Shifting the density of three strictly correlated dipoles on 9 sites of a honeycomb lattice

A finite lattice model has three dipoles, at most one per site. Along two unit vectors at 60°, the sites are A (3,0), B (1,1), C (2,1), D (4,1), E (2,2), F (3,2), G (0,3), H (1,3), J (3,3):

     A
  B C   D
     E F
  G H   J

The dipolar pair energy 200/r³ is rounded to w = 200, 38, 25, 11, 7, 5 at squared distances r² = 1, 3, 4, 7, 9, 12. For 0 ≤ x ≤ 0.5 the mean occupations are ρ = A x, B 0.5 − x, C 0.3, D x, E 0.3, F 0.3, G 0.8 − x, H 0.5, J 0.3. A plan is a mixture of configurations (lists of occupied sites) with these means, and V(x) is the least mean repulsion of any plan.

The pair energies are
   B   C  D   E   F  G   H   J
A 38 200 38  38  25  7  11   7
B    200  7  38  11 38  25   5
C        25 200  38 25  38  11
D            38 200  5  11  38
E               200 38 200  38
F                   11  38 200
G                      200   7
H                           25

Lower bounds. For a potential u on the sites, let c be the least of repulsion minus summed u over the 84 configurations. Averaging over a plan gives V(x) ≥ c + Σ u_i ρ_i(x), a line of slope u_A + u_D − u_B − u_G. Each u below is optimal at the stated x, and a configuration that attains c is in brackets.
1. At x = 0, u = (2, 45, 47, 0, 87, 33, 220, 234, 14) has c = 218 − 456 = −238 (AGH) and Σuρ = 369.8 − 263x, so V ≥ 131.8 − 263x.
2. At x = 0.5, u = (2, 0, 33, 31, 71, 62, 0, 31, 31) has c = 83 − 104 = −21 (AEJ) and Σuρ = 74.6 + 33x, so V ≥ 53.6 + 33x.
3. Lines 1 and 2 cross at x ≈ 0.26, where u = (2, 2, 33, 0, 71, 31, 175, 206, 0) has c = 83 − 248 = −165 (AEG) and Σuρ = 284.5 − 175x, so V ≥ 119.5 − 175x.
4. Lines 1 and 3 cross at x ≈ 0.14, where u = (2, 33, 47, 0, 87, 31, 206, 222, 2) has c = 83 − 295 = −212 (AEG) and Σuρ = 342.4 − 237x, so V ≥ 130.4 − 237x.
5. Lines 2 and 3 cross at x ≈ 0.32, where u = (2, 2, 33, 0, 71, 31, 2, 33, 0) has c = 83 − 75 = 8 (AEG) and Σuρ = 59.6 − 2x, so V ≥ 67.6 − 2x.
6. Lines 1 and 4 cross at x ≈ 0.05, where u = (2, 33, 47, 0, 87, 33, 208, 222, 2) has c = 83 − 297 = −214 (AEG) and Σuρ = 344.6 − 239x, so V ≥ 130.6 − 239x.
7. Lines 3 and 4 cross at x ≈ 0.18, where u = (2, 18, 47, 0, 87, 31, 191, 222, 2) has c = 83 − 280 = −197 (AEG) and Σuρ = 322.9 − 207x, so V ≥ 125.9 − 207x.

Upper bounds. At both ends, and wherever the highest line changes, a plan attains it:
x = 0: 0.3 BEG + 0.2 CGJ + 0.2 FGH + 0.1 BFH + 0.1 BHJ + 0.1 CGH costs 0.3·114 + 0.2·43 + 0.2·249 + 0.1·74 + 0.1·55 + 0.1·263 = 131.8.
Lines 1 and 6, x = 1.2/24 = 0.05: 0.25 BFH + 0.2 BEG + 0.2 CGJ + 0.1 CGH + 0.1 EGJ + 0.05 AGH + 0.05 DGH + 0.05 FGH costs 0.25·74 + 0.2·114 + 0.2·43 + 0.1·263 + 0.1·83 + 0.05·218 + 0.05·216 + 0.05·249 = 118.65.
Lines 6 and 4, x = 0.2/2 = 0.1: 0.3 BFH + 0.2 CGJ + 0.1 AEG + 0.1 BEG + 0.1 CGH + 0.1 DGH + 0.1 EGJ costs 0.3·74 + 0.2·43 + 0.1·83 + 0.1·114 + 0.1·263 + 0.1·216 + 0.1·83 = 106.7.
Lines 4 and 7, x = 4.5/30 = 0.15: 0.3 BFH + 0.2 CGJ + 0.15 AEG + 0.1 CGH + 0.1 EGJ + 0.05 BDH + 0.05 DEG + 0.05 DGH costs 0.3·74 + 0.2·43 + 0.15·83 + 0.1·263 + 0.1·83 + 0.05·43 + 0.05·81 + 0.05·216 = 94.85.
Lines 7 and 3, x = 6.4/32 = 0.2: 0.3 BFH + 0.2 AEG + 0.2 CGJ + 0.1 CHJ + 0.1 DEG + 0.1 DGH costs 0.3·74 + 0.2·83 + 0.2·43 + 0.1·74 + 0.1·81 + 0.1·216 = 84.5.
Lines 3 and 5, x = 51.9/173 = 0.3: 0.3 CHJ + 0.2 AFG + 0.2 DEG + 0.1 AEG + 0.1 BDH + 0.1 BFH costs 0.3·74 + 0.2·43 + 0.2·81 + 0.1·83 + 0.1·43 + 0.1·74 = 67.
Lines 5 and 2, x = 14/35 = 0.4: 0.2 AFG + 0.2 CDH + 0.2 DEG + 0.1 AFH + 0.1 AHJ + 0.1 BEJ + 0.1 CHJ costs 0.2·43 + 0.2·74 + 0.2·81 + 0.1·74 + 0.1·43 + 0.1·81 + 0.1·74 = 66.8.
x = 0.5: 0.2 AFH + 0.2 CDH + 0.2 DEG + 0.1 AEJ + 0.1 AFG + 0.1 AHJ + 0.1 CDJ costs 0.2·74 + 0.2·74 + 0.2·81 + 0.1·83 + 0.1·43 + 0.1·43 + 0.1·74 = 70.1.
Mixing neighbouring plans attains it in between, so V is exact throughout. Its greatest sag below its end-to-end chord is 27.78, and relative to that the largest gap was 39% with 2 lines, 10% with 3 or 4 and 2.8% with 5 or 6.

At a kink two potentials are optimal, so their difference stops a combination of counts n from fluctuating:
x | slope | in every optimal plan
0.05 | −263 → −239 | n(BGHJ) = 2
0.1 | −239 → −237 | n(FG) = 1
0.15 | −237 → −207 | n(BG) = 1
0.2 | −207 → −175 | 8n(ADF) + 7n(J) + n(C) = 8, and also n(ACDF) = 1
0.3 | −175 → −2 | n(GH) = 1
0.4 | −2 → 33 | 33n(DFJ) + 2n(ACE) = 35
For any bias b between −175 and −2, V(x) − bx is least at x = 0.3.